A Landau-level droplet of five spin-polarized fermions at L = 30 with second-level Coulomb repulsion: bounds from smaller clusters

Five spin-polarized fermions in the plane are restricted to one Landau level, with orbitals of angular momentum 0, 1, 2, … and total angular momentum L = 30, which leaves 192 states. A pair of relative angular momentum m (odd) has the energy V_m = [(2m − 1)!!/(2m)!!] (8m − 3)(8m − 11)/[16(2m − 1)(2m − 3)], which is 1/r in the n = 1 level, scaled. Bound the least interaction energy E.

Bounds are rounded outwards (lower ones down, upper ones up), the certificate's constant down, and the first term of each S(x) up. Gaps come from the printed numbers.

The energy is Σ V_m n_m, where n_m ≥ 0 is the mean number of pairs with that m, so conditions on the n_m bound it from below. The m of the 10 pairs sum to 5/2 times the part of L that isn't in the centre of mass, so Σ m n_m ≤ 5·30/2 = 75, a mean m ≤ 15/2. The optimum, on the convex hull of V_m, is n₇ = 7.5 and n₉ = 2.5, with V₇ ≈ 0.2184 and V₉ ≈ 0.1913, so E ≥ 7.5·0.2184 + 2.5·0.1913 → 2.11.

The guiding-centre structure factor at wave number √x is a mean square. Averaged over directions, that says S(x) = 2.5 exp(x/2) + Σ n_m L_m(x) ≥ 0, with Laguerre's L_m. With the first term rounded up, that optimum has S(0.5) ≈ 3.22 + 7.5·(−0.518) + 2.5·(−0.453) ≈ −1.8. Imposing it at 19 points up to x = 5 gives 2.33, at n₁ ≈ 0.276, n₅ ≈ 6.46 and n₁₃ ≈ 3.26 (rounded afterwards). The rounded certificate is V_m ≥ 0.4162 − 0.0183 m + 0.141 L_m(0.5) for m = 1, 3, …, 29, so E ≥ 10·0.4162 − 0.0183·75 − 0.141·3.22 ≥ 2.33.

Clusters give another bound. Let e_k(M) be the least energy of k particles with angular momentum M. Any k of the five have the same energy per pair as the whole, and a mean internal M ≤ 30(k − 1)/4, so the lower convex hull of e_k over all M ≤ 30 bounds that energy. Only M near the mean are listed, but the hull also takes in the others, bounded by diagonalization or by the hull for k − 1.
k = 3, mean M ≤ 15: for M = 10 to 20, e₃ ≥ 0.8801, 0.8495, 0.7437, 0.7437, 0.7316, 0.6518, 0.6518, 0.6419, 0.5885, 0.5885, 0.5809. The hull rests on M = 15, so E ≥ (10/3)·0.6518 ≥ 2.17.
k = 4, mean M ≤ 45/2: for M = 18 to 27, e₄ ≥ 1.5858, 1.5858, 1.5417, 1.5102, 1.4134, 1.4134, 1.388, 1.3693, 1.2803, 1.2803. The hull rests on M = 22 and 26, so E ≥ (10/6)·[(7/8)·1.4134 + (1/8)·1.2803] ≥ 2.32.

From above, the best single configuration, in the orbitals 4, 5, 6, 7, 8, has n₁, n₃, …, n₁₅ ≈ 1.36, 1.41, 1.27, 1.24, 1.60, 1.71, 1.02, 0.39 and, from all its unrounded n_m, E ≤ 2.57. Diagonalization gives 0.46, 1.91, 2.25, 1.20, 1.22, 1.26, 0.94, 0.50 and E ≤ 2.46.
bound | largest matrix | E ≥ | gap/2.46 | time
pairs | 1 | 2.11 | 14% | –
pairs and S(x) | 1 | 2.33 | 5.3% | 6 ms
k = 3 | 33 | 2.17 | 12% | 20 ms
k = 4 | 169 | 2.32 | 5.7% | 40 ms

For L = 27 to 32, the best of these methods, rerun at each L, put E in [2.48, 2.62], [2.42, 2.57], [2.38, 2.54], [2.33, 2.46], [2.29, 2.45], [2.24, 2.40].